A band-filling lower bound for the infinite-U Hubbard model on the square lattice at n = 3/5

Spin-½ electrons move on an infinite two-dimensional lattice, and the operators c are projected so that no site is doubly occupied. The bond vectors, in the lattice basis, are (1,0), (0,1). Each site has four bonds.

  H = −Σ_bonds t T_ij,

with T_ij = Σ_σ (c†_iσ c_jσ + h.c.) and n_i = n_i↑ + n_i↓. Here t = 1. There are n = 3/5 electrons per site, and e is the ground-state energy per site. How well does Pauli's principle for the projected operators bound e?

Bounds are rounded outwards (lower ones down, upper ones up), and a tiny safety margin can shift even round values. Gaps and percentages come from the printed numbers.

All sites are equivalent, so a ground state averaged over lattice symmetries and spin rotations has ⟨n_iσ⟩ = 3/10. The projected operators obey {c_iσ, c†_jσ} = δ_ij (1 − n_i,−σ), so a level ε of the hopping matrix holds at most 7/10 of an electron of each spin. For any μ,
  e ≥ 0.6μ + 2 avg f(ε), with f = min(0, τ) and τ = (7/10)(ε − μ),
where avg is the mean over the levels.

The band is ε = −2 cos k₁ − 2 cos k₂. Let w sum the products of t over the walks of j steps from the origin to each site. By j:
    1: 1 on (−1,0), (0,−1), (0,1), (1,0). Σw² = 4.
    2: 4 on (0,0); 2 on (−1,−1), (−1,1), (1,−1), (1,1); 1 on (−2,0), (0,−2), (0,2), (2,0). Σw² = 36.
    3: 9 on (−1,0), (0,−1), (0,1), (1,0); 3 on (−2,−1), (−2,1), (−1,−2), (−1,2), (1,−2), (1,2), (2,−1), (2,1); 1 on (−3,0), (0,−3), (0,3), (3,0). Σw² = 400.
    4: 36 on (0,0); 24 on 4 sites; 16 on 4 sites; 6 on 4 sites; 4 on 8 sites; 1 on 4 sites. Σw² = 4900.
    5: 100 on 4 sites; 50 on 8 sites; 25 on 4 sites; 10 on 8 sites; 5 on 8 sites; 1 on 4 sites. Σw² = 63504.
    6: 400 on (0,0); 300 on 4 sites; 225 on 4 sites; 120 on 4 sites; 90 on 8 sites; 36 on 4 sites; 20 on 4 sites; 15 on 8 sites; 6 on 8 sites; 1 on 4 sites. Σw² = 853776.
The moment M_j = avg ε^j is (−1)^j w at the start, and M_2j = Σw². So M_2 = 4, M_4 = 36, M_6 = 400 and M_8 = 4900, and odd ones vanish.

A site's |t| add up to 4, so x = ε/4 lies in [−1, 1], and any polynomial p(x) ≤ f there gives a bound. It suffices that p ≤ 0 and p ≤ τ, which exact root isolation confirms. The mean of x^j is M_j/4^j, shown rounded where it is long.
  μ = −0.3: τ = 0.7ε + 0.21, p = −1.385x² + 1.192x − 0.257, and −0.18 + 2(−0.257 − 1.385 × 0.25) gives e ≥ −1.3865.
  μ = −0.3: τ = 0.7ε + 0.21, p = 0.924x⁴ + 0.193x³ − 2.062x² + 1.102x − 0.158, and −0.18 + 2(−0.158 − 2.062 × 0.25 + 0.924 × 0.14063) gives e ≥ −1.2672.
  μ = −0.3: τ = 0.7ε + 0.21, p = −1.807x⁶ − 0.579x⁵ + 3.342x⁴ + 0.829x³ − 2.846x² + 0.98x − 0.095, and −0.18 + 2(−0.095 − 2.846 × 0.25 + 3.342 × 0.14063 − 1.807 × 25/256) gives e ≥ −1.2060.
For the last, with each entry rounded from its exact value:
ε | τ | f | p
−4 | −2.590 | −2.590 | −2.636
−3 | −1.890 | −1.890 | −1.907
−2 | −1.190 | −1.190 | −1.201
−1 | −0.490 | −0.490 | −0.518
0 | 0.210 | 0 | −0.095
1 | 0.910 | 0 | −0.003
2 | 1.610 | 0 | −0.050
3 | 2.310 | 0 | −0.013
4 | 3.010 | 0 | −0.176

Upper bounds come from trial states. Uncorrelated sites, filled at random, have energy 0. A Fermi sea with one fixed spin direction on each site (a net spin of 0.30 per site) gives e ≤ −0.7914. Separate strips holding 7/8 of the bonds, in matrix-product states of bond dimension 120, give e ≤ −0.7826. A gap is the distance from a lower bound to −0.7914, relative to the energy 0.7914 gained over the uncorrelated sites.

Higher degrees use longer walks:
highest degree allowed | μ | lower bound | gap | seconds
2 | −0.3 | −1.3865 | 75% | 0.1
4 | −0.3 | −1.2672 | 60% | 0.1
6 | −0.3 | −1.2060 | 52% | 0.1
8 | −0.29 | −1.1800 | 49% | 0.2
12 | −0.28 | −1.1540 | 46% | 0.3
16 | −0.29 | −1.1424 | 44% | 0.4
24 | −0.31 | −1.1318 | 43% | 0.6

Without the projection, the degree-24 bound on the free band is −1.4471, a gap of 83%. The table's last row closes 48% of that.

Anderson's bound instead spreads one cell of H − μN over equivalent terms of an operator h on the sites 01 02 10 11 12 21, numbered from 1, and takes its lowest level over all particle numbers. Sites are named by position, so 10 is the site at (1,0). The best weights, at μ = 0.91, round to
  h = −0.15(T_12 + T_25)/2 − 0.97(T_14 + T_45)/2 − 0.88(T_34 + T_46)/2 − 0.25(n_1 + n_5)/2 − 0.03 n_2 − 0.13(n_3 + n_6)/2 − 0.5 n_4.
With 0, 1, 2, … electrons the lowest levels are about 0.00, −1.25, −1.57, −1.633, −1.635, −1.56, −0.91. The proved minimum gives e ≥ −1.6349 + 0.91 × 0.6 = −1.0889. A separate certificate, not shown, has less rounded coefficients, and its own minimum over all particle numbers gives −1.0883.
Below, n varies, and new upper bounds are from mean-field states.
n | no projection | degree 24 | cluster | upper bound
1/8 | −0.4547 | −0.4517 | −0.5001 | −0.4080
1/4 | −0.8205 | −0.7964 | −0.8889 | −0.6563
1/2 | −1.3207 | −1.1330 | −1.1545 | −0.8105
3/5 | −1.4471 | −1.1318 | −1.0883 | −0.7914
3/4 | −1.5699 | −0.9970 | −0.8562 | −0.6563
7/8 | −1.6222 | −0.6941 | −0.5001 | −0.4080
The cluster beats the degree-24 bound at n = 3/5, 3/4 and 7/8.

Result: −1.0883 ≤ e ≤ −0.7914, a gap of 38%. The lower bound comes from the separate certificate for the cluster.